Building a superpotential for a potential that changes its power, one function at a time

In the continuum in three dimensions, H = −∇² + V(r) (ħ = 1, mass ½), with V(r) = 30(1 + r²)^(3/4). Bound the lowest level E with ℓ = 3 and with ℓ = 6 by factorizing H. Errors are relative to the kinetic energy.

Bounds are rounded outwards (lower ones down, upper ones up). Errors come from the printed numbers, unless stated otherwise.

For ℓ = 3 and any φ(r), let A = d/dr − 4/r + φ. On reduced radial functions H = A†A + L, where L = V + φ′ + 8φ/r − φ², so E ≥ inf L (Barta), as A†A ≥ 0. If the solution of Au = 0 has a finite norm and energy, it gives the upper bound ⟨L⟩. Maximizing inf L is a convex problem. Of 32 candidate terms, each step adds the one that does best and can be rounded and proved in interval arithmetic, with near ties going to the shorter formula. A few of the others, picked by rank, are compared with it, using unrounded and uncertified optima. The tables give each step's bounds, L at a few radii, and the time to round and prove the lower bound. Errors are measured from the middle of the node count's interval.

1. Alone, r/(25 + r²) leaves an error of 0.40%. Using r e^(−0.04r²) instead would make it 1.2 times as large, and using r e^(−0.2r) instead would make it 8.0 times as large. With φ = 112.1r/(25 + r²), L = 30(1 + r²)^(3/4) + 1008.9/(25 + r²) − 12790.61r²/(25 + r²)² ≥ 70.335, tightest at r ≈ 1.0. Here u = r⁴ (25 + r²)^(−56.05).
2. Adding r e^(−0.04r²) removes 34% of the error. That gain would be 51% as large with r/√(25 + r²), under 1% with e^(−r) and under 1% with a constant. With φ = 332r/(25 + r²) − 8.795r e^(−0.04r²), L = 30(1 + r²)^(3/4) − 79.155e^(−0.04r²) + 0.7036r²e^(−0.04r²) − 77.352025r²e^(−0.08r²) + 2988/(25 + r²) + 5839.88r²e^(−0.04r²)/(25 + r²) − 110888r²/(25 + r²)² ≥ 70.361, tightest at r ≈ 0 and 1.1. Here u = r⁴ (25 + r²)⁻¹⁶⁶ exp(−109.9375e^(−0.04r²)).

A validated node count gives 70.411618 < E < 70.411619, with a kinetic energy near 19.3.
step | lower | error | upper | error | L(0.4) | L(0.74) | L(0.98) | L(1.2) | L(2) | time
1 | 70.335 | 0.40% | 70.4134 | 0.0092% | 70.399 | 70.386 | 70.338 | 70.380 | 74.27 | 30 ms
2 | 70.361 | 0.26% | 70.41218 | 0.0029% | 70.408 | 70.406 | 70.367 | 70.384 | 72.61 | 70 ms

For ℓ = 6, L = V + φ′ + 14φ/r − φ².

1. Alone, r/(25 + r²) leaves an error of 0.75%. Using r e^(−0.04r²) instead would make it 1.2 times as large, and using r/√(25 + r²) instead would make it 3.1 times as large. With φ = 111r/(25 + r²), L = 30(1 + r²)^(3/4) + 1665/(25 + r²) − 12543r²/(25 + r²)² ≥ 95.62, tightest at r ≈ 1.4. Here u = r⁷ (25 + r²)^(−111/2).
2. Adding r/√(25 + r²) removes 51% of the error. That gain would be 81% as large with r e^(−0.25r²). With φ = 59r/(25 + r²) + 10.12r/√(25 + r²), L = 30(1 + r²)^(3/4) + 151.8/√(25 + r²) + 885/(25 + r²) − 102.4144r²/(25 + r²) − 1204.28r²/(25 + r²)^(3/2) − 3599r²/(25 + r²)² ≥ 95.74, tightest at r ≈ 0 and 1.4. Here u = r⁷ (25 + r²)^(−59/2) exp(−10.12√(25 + r²)).
3. Adding r/√(1 + r²) removes 97% of the error. That gain would be 99.6% as large with r e^(−0.2r). With φ = −35r/(25 + r²) + 27.01r/√(25 + r²) + 0.414r/√(1 + r²), φ′ = 35(5 + r)(r − 5)/(25 + r²)² + 675.25/(25 + r²)^(3/2) + 0.414/(1 + r²)^(3/2) and L ≥ 95.851, tightest at r ≈ 1.1 and 1.6.

A validated node count gives 95.8544673 < E < 95.8544674, with a kinetic energy near 31.1.
step | lower | error | upper | error | L(0.7) | L(1.1) | L(1.3) | L(1.6) | L(2) | time
1 | 95.62 | 0.75% | 95.8618 | 0.024% | 96.32 | 95.81 | 95.64 | 95.89 | 98.07 | 20 ms
2 | 95.74 | 0.37% | 95.8559 | 0.0046% | 95.98 | 95.87 | 95.77 | 95.83 | 96.93 | 90 ms
3 | 95.851 | 0.011% | 95.8544719 | 0.000015% | 95.9083 | 95.8511 | 95.8523 | 95.8513 | 95.9079 | 0.1 s

At step 3 the dual optimum (uncertified), the lowest-energy distribution that these terms can't rule out, puts probabilities 0.57 and 0.43 at r ≈ 1.11 and 1.61. Its ⟨r⟩ ≈ 1.33 and ⟨V⟩ ≈ 64.9 compare with the true 1.32 and 64.8.

These factorizations alone put the excitation energy between 25.438 and 25.494.